Two qubits with ZZ coupling, and two modes with bond and transverse coupling

With Pauli matrices X, Y, Z and untruncated oscillators a and b, in units of a's quantum,
H = −0.5Z₁Z₂ + a†a + 2b†b + 0.4Z₁Z₂(a + a†) + (0.6X₁ + 0.3X₂)(b + b†).
Bound the ground energy E from below, by sums of squares and by constraints on the ground state's moments.

Bounds are rounded outwards (lower ones down, upper ones up). Gaps and percentages come from the printed numbers, unless stated otherwise.

H is real and commutes with X₁X₂ and Y₁Y₂(−1)^(b†b). A Ritz state with up to 8 quanta gives E ≤ −0.90578168, which is S ≈ 0.406 below the uncoupled level at −0.500. Dropping the squares A†A with A = 0.4Z₁Z₂ + a and 2A†A with A = 0.3X₁ + 0.15X₂ + b leaves −0.385 − 0.18X₁X₂ − 0.5Z₁Z₂, so E ≥ −1.0650, a gap of 0.39 S.

Any other squares A†A may be dropped too, if what remains acts on the qubits alone. Letting A combine a, a†, b, b† and qubit operators of the same symmetry gives −0.9570, closing 68% of that gap. Further terms in A, the best pair first, with the runners-up in brackets:
iY₁Z₂b and iY₁Z₂b†: −0.9212, 90% closed (in their place, the pair with iZ₁Y₂b would reach about −0.9212 and that with iY₁Z₂a −0.9212).
X₁b and X₁b†: −0.9080, 99% closed (in their place, the pair with X₂b would reach about −0.9080 and that with Y₁Y₂b −0.9118).
Y₁Y₂a and Y₁Y₂a†: −0.9070, 99% closed (in their place, the pair with Z₁Z₂a would reach about −0.9070 and that with iZ₁Y₂a −0.9080).

Pruned and rounded, such a certificate is H = R + Σ Qᵢⱼvᵢ†vⱼ, with Q positive semidefinite and given by its lower triangle:
v = (1, X₁X₂, Z₁Z₂, a, a†, X₁b, X₁b†, Y₁Y₂a, iY₁Z₂b, iY₁Z₂b†),
Q = [0.167; 0, 0.09; −0.271, 0, 0.604; 0.03, −0.017, 0.348, 0.989; −0.03, 0.017, 0.052, 0, 0.01; −0.076, 0.307, 0.148, 0.01, 0.07, 1.224; 0.046, −0.007, −0.106, −0.07, −0.01, −0.069, 0.023; 0, 0, 0, 0, 0, 0, 0, 0.001; −0.3, 0.008, 0.528, 0.01, 0.059, 0.021, −0.07, 0, 0.731; −0.046, 0.008, 0.102, 0.059, 0.01, 0.07, −0.021, 0, 0.069, 0.022].
Expanding reproduces H's terms with oscillators, for example:
X₁b: −0.076 + 0.046 + 0.528 + 0.102 = 0.6
X₂b: 0.307 − 0.007 = 0.3
Z₁Z₂a: 0.348 + 0.052 = 0.4
a†a: 0.989 + 0.01 + 0.001 = 1
b†b: 1.224 + 0.023 + 0.731 + 0.022 = 2
a: 0.03 − 0.03 = 0
X₁X₂a: −0.017 + 0.017 = 0
iY₁Z₂b: −0.3 + 0.046 + 0.148 + 0.106 = 0
iZ₁Y₂b: 0.008 − 0.008 = 0
b²: −0.069 + 0.069 = 0
What remains is R = −0.916, so E ≥ −0.916. This short version closes 94% of the first gap.

Allowing every A that is linear in the oscillators is the same as minimizing ⟨H⟩ over moments of degree 2 with all ⟨A†A⟩ ≥ 0, and gives −0.9070. An eigenstate also has ⟨[H, O]⟩ = 0, which that optimum violates. Of the most violated cases, these four gain most, with shares from unrounded bounds:
[H, X₂b] = −0.3 − 0.6X₁X₂ − 2X₂b − iZ₁Y₂b + 0.8i(Z₁Y₂ab + Z₁Y₂a†b) has the mean 0.0071. Imposed alone, it closes 1.5% of what is left.
[H, X₁b] = −0.6 − 0.3X₁X₂ − 2X₁b − iY₁Z₂b + 0.8i(Y₁Z₂ab + Y₁Z₂a†b) has the mean 0.0071. Imposed alone, it closes 1.5% of what is left.
[H, Y₁Y₂a] = 0.4X₁X₂ − Y₁Y₂a + 0.6i(Y₁Z₂ab + Y₁Z₂b†a) + 1.2i(Z₁Y₂ab + Z₁Y₂b†a) has the mean −0.0042. Imposed alone, it closes under 1% of what is left.
[H, Z₁Z₂a] = −0.4 − Z₁Z₂a − 1.2i(Y₁Z₂ab + Y₁Z₂b†a) − 0.6i(Z₁Y₂ab + Z₁Y₂b†a) has the mean 0.0042. Imposed alone, it closes under 1% of what is left.
A ground state has ⟨O†[H, O]⟩ ≥ 0 as well, since O cannot lower its energy. The cases that limit the fourth moments are
O = a²: ⟨0.8Z₁Z₂a†²a + 2a†²a²⟩ ≤ 0.
O = ab: ⟨0.6X₁a†b†a + 0.3X₂a†b†a + 0.4Z₁Z₂a†b†b + 3a†b†ab⟩ ≤ 0.
O = b²: ⟨1.2X₁b†²b + 0.6X₂b†²b + 4b†²b²⟩ ≤ 0.

In the table O runs over the products whose commutator fits the degree, and ⟨Oᵢ†[H, Oⱼ]⟩ is a positive matrix.
constraints | moments | lower bound | gap/S | time
degree 2: squares | 35 | −0.9070 | 0.0030 | 20 ms
and [H, O] | 35 | −0.90672 | 0.0023 | 20 ms
and O†[H, O] | 35 | −0.90672 | 0.0023 | 50 ms
degree 4: squares alone | 151 | −0.9070 | 0.0030 | 0.1 s
and O†[H, O] for O = a², ab, b² | 151 | −0.9057916 | 2.4e-5 | 0.1 s
and [H, O] | 151 | −0.9057870 | 1.3e-5 | 0.1 s
and O†[H, O] | 151 | −0.90578203* | 8.6e-7 | 0.3 s
*Proved, but the solver was too inaccurate to tell whether these constraints give more.
Squares of degree 4 alone gain nothing, as their quartic terms cannot cancel. The solver's residuals are bounded with the ground state's ‖aᵏψ‖ ≤ 0.4ᵏ and ‖bᵏψ‖ ≤ 0.45ᵏ, which follow from taking those powers for O. Maximizing ⟨H⟩ under the last row's constraints gives E ≤ −0.9057812 with no trial state.

With ⟨H⟩ held below the Ritz bound, the sixth row encloses these moments of the equal mixture of ground states:
moment | first row's optimum (uncertified) | proved
⟨Z₁Z₂⟩ | 0.854 | [0.8552, 0.8554]
⟨X₁b⟩ | −0.292 | [−0.2891, −0.2890]
⟨X₂b⟩ | −0.292 | [−0.2891, −0.2890]
⟨Z₁Z₂a⟩ | −0.318 | [−0.3169, −0.3168]
⟨a²⟩ | 0.127 | [0.1267, 0.1268]
⟨a†a⟩ | 0.120 | [0.1194, 0.1195]
⟨b†b⟩ | 0.090 | [0.0881, 0.0882]